Delsarte–Yudin and Cohn–Woo three-point bounds for 65 particles on the sphere S⁷ with the softened repulsion 1/(r² + 0.4)²

N = 65 classical particles lie on the unit sphere in ℝ⁸, and r is the chord between two. The energy E sums 1/(r² + 0.4)² over all 2080 pairs, and E₀ is its minimum.

Bounds are rounded outwards (lower ones down, upper ones up). The percentages that pairs and triples leave or close come from the printed bounds.

With t = x·y = 1 − r²/2, a pair has f(t) = 1/(2.4 − 2t)². The zonal polynomials of S⁷ are P₁ = t, P₂ = (8t² − 1)/7, P₃ = (10t³ − 3t)/7, P₄ = (40t⁴ − 20t² + 1)/21, P₅ = (56t⁵ − 40t³ + 5t)/21, … By the addition theorem, each structure factor S_k = 1 + (2/65) Σ_pairs P_k(t) is a sum of squares. For h = Σ c_k P_k,
E = 2112.5 c₀ − 32.5 h(1) + Σ_pairs (f − h) + 32.5 Σ_(k≥1) c_k S_k,
so E₀ ≥ 2112.5 c₀ − 32.5 h(1) if h ≤ f and c₁, c₂, … ≥ 0.

Where should h touch f? The uniform moments are ⟨t^j⟩ = 0, 1/8, 0, 3/80, 0, … If S₁ to S_m vanished, a particle's 64 partners would have Σ t^j = 65⟨t^j⟩ − 1 = −1, 57/8, −1, 23/16, −1, … up to j = m. Rule m, the Gauss or Radau quadrature for these sums, puts w partners at each root t of a polynomial. As f's derivatives are nonnegative, its Hermite interpolant there is an h ≤ f. Each has c_k ≥ 0, and proves E₀ ≥ 32.5 Σ w f. The last column is the rule's own 1 + Σ w P_(m+1)(t), which no real configuration can make negative. All entries are calculated from the unrounded t and w.
m | polynomial | t (w) | f(t) | lower bound | S_(m+1)
1 | 64t + 1 | −0.016 (64) | 0.1692 | 351.8 | −8.1
2 | (t + 1)(72t − 7) | −1 (6.58), 0.097 (57.42) | 0.05165, 0.2056 | 394.6 | −7.9
3 | 64t² + 8t − 7 | −0.399 (27.54), 0.274 (36.46) | 0.09777, 0.2916 | 433.01 | −1.0
4 | (t + 1)(70t² + 2t − 7) | −1 (0.8), −0.331 (30.49), 0.302 (32.71) | 0.05165, 0.1067, 0.3102 | 436.81 | 0.43
At m = 5, 30t³ + 40t² − t − 4 has a root outside (−1, 1). Rule 4 has S₆ = 3.3, S₇ = 0.032, S₈ = 0.99, S₉ = 0.29, S₁₀ = 2.1, and nothing negative up to k = 18, so by duality those degrees add nothing.

For an explicit h of degree 4, round the nodes to −1, −0.3, −0.3, 0.3, 0.3 (doubled where h is tangent). Calculated unrounded and shown to 5 decimals, f's divided differences are
order 0: 0.05165, 0.11111, 0.11111, 0.30864, 0.30864
order 1: 0.08494, 0.14815, 0.32922, 0.68587
order 2: 0.0903, 0.30178, 0.59442
order 3: 0.16268, 0.48773
order 4: 0.25004
h = 0.05165 + 0.08494(t + 1) + 0.0903(t + 1)(t + 0.3) + 0.16268(t + 1)(t + 0.3)² + 0.25004(t + 1)(t + 0.3)²(t − 0.3)
= 0.17157 + 0.28532t + 0.4031t² + 0.48773t³ + 0.25004t⁴
= 0.23134 + 0.43164 P₁ + 0.4621 P₂ + 0.34141 P₃ + 0.13127 P₄.
Here f − h = (t + 1)(t + 0.3)²(t − 0.3)² f⁽⁵⁾(ξ)/120 ≥ 0, h(1) = 1.59776 and E₀ ≥ 436.7.

Could real particles follow rule 4? Call its shells A, B, C. The polynomials ℓ_a = Σ ℓ_ak P_k that are 1 on shell a and 0 on the others are 0.0287 + 0.0328 P₁ + 1.0041 P₂, 0.4184 − 1.647 P₁ − 2.0654 P₂, 0.5529 + 1.6142 P₁ + 1.0613 P₂. Sums of their products would be uniform averages, so a pair in shell c, at t, would carry 65 Σ ℓ_ak ℓ_bk P_k(t)/n_k − ℓ_a(1)δ_bc − ℓ_b(1)δ_ac triangles with the other sides a and b, where n_k = 1, 8, 35 counts harmonics. The table uses the unrounded t and ℓ, and takes each triangle on one of its sides.
ab on c | Gram determinant | count
AA on A | −4 | −0.214
AB on A | −1.771 | 0.661
AC on A | −0.487 | −0.648
BB on A | −0.438 | −2.737
BC on A | −0.001 | 32.567
CC on A | −0.365 | 0.791
BB on B | 0.599 | 10.536
BC on B | 0.756 | 19.027
CC on B | 0.647 | 12.828
CC on C | 0.781 | 19.731
The count is negative for AA on A, AC on A and BB on A. The count is positive, although a negative determinant forbids the triangle, for AB on A, BC on A and CC on A.

For three distinct particles x, y, z let u = x·y, v = x·z, p = y·z − uv and q = (1 − u²)(1 − v²). The zonal polynomials of the azimuths about x become Q₀ = 1, Q₁ = p, Q₂ = (7p² − q)/6, Q₃ = (3p³ − pq)/2, Q₄ = (33p⁴ − 18p²q + q²)/16, Q₅ = (143p⁵ − 110p³q + 15pq²)/48, … Averaged over triples, M_k[i, j] = 63⟨u^i v^j Q_k⟩ + ⟨u^(i+j) (1 − u²)^k⟩ is positive semidefinite, by the same addition theorem, and the Gram determinant requires q ≥ p². A semidefinite program adds this up to total degree D, and interval arithmetic verifies its bound.
D | moments | nearest shells t (w) with w > 0.06, uncertified | lower bound | seconds
8 | 40 | −1 (0.8), −0.79 (0.1), −0.33 (30.5), 0.3 (32.7) | 436.93 | 0.3
10 | 66 | −1 (0.6), −0.86 (0.4), −0.33 (28), −0.21 (2.6), 0.3 (32.3) | 437.12 | 0.8
12 | 101 | …, −0.83 (0.1), −0.57 (1.7), −0.31 (29.2), 0.13 (0.9), 0.31 (31.5) | 437.23 | 4.6
14 | 146 | …, −0.59 (1.2), −0.32 (28.7), −0.14 (1), 0.14 (1.5), 0.31 (30.9) | 437.30 | 8.5
16 | 203 | …, −0.43 (1.6), −0.31 (28.2), 0.12 (0.5), 0.23 (3), 0.31 (29) | 437.31 | 18

The best of 1000 numerical descents has, numerically, 9 kinds of site, with t from −0.994 to 0.435. Its verified energy gives 437.31 ≤ E₀ ≤ 438.47. Random positions average 512.81, so the correlation energy (the amount that the upper bound saves) is 74.34. Pairs alone leave 2.2% of the correlation energy. Triples close 7.2% of that at D = 8, 18.7% at D = 10, 25.3% at D = 12, 29.5% at D = 14 and 30.1% at D = 16, leaving 1.6%.

At D = 10 the gain over pairs (uncertified) falls to 84% without M₀, 19% without M₁, 44% without M₂ and 33% without M₃. It stays above 95% without any one of q ≥ p², M₄ and M₅. At D = 16, S₁ to S₆ are 0, 0.00050, 0, 0.047, 0.49, 3.1 in the relaxed optimum (where 0 means under 10⁻⁴) and 3.8×10⁻⁵, 0.0053, 0.016, 0.17, 0.37, 3.0 in the trial. On the trial, the certificate's slack comes from M₃ (32%), penalized triangles (31%), M₂ (21%), M₁ (7%) and smaller terms (9%).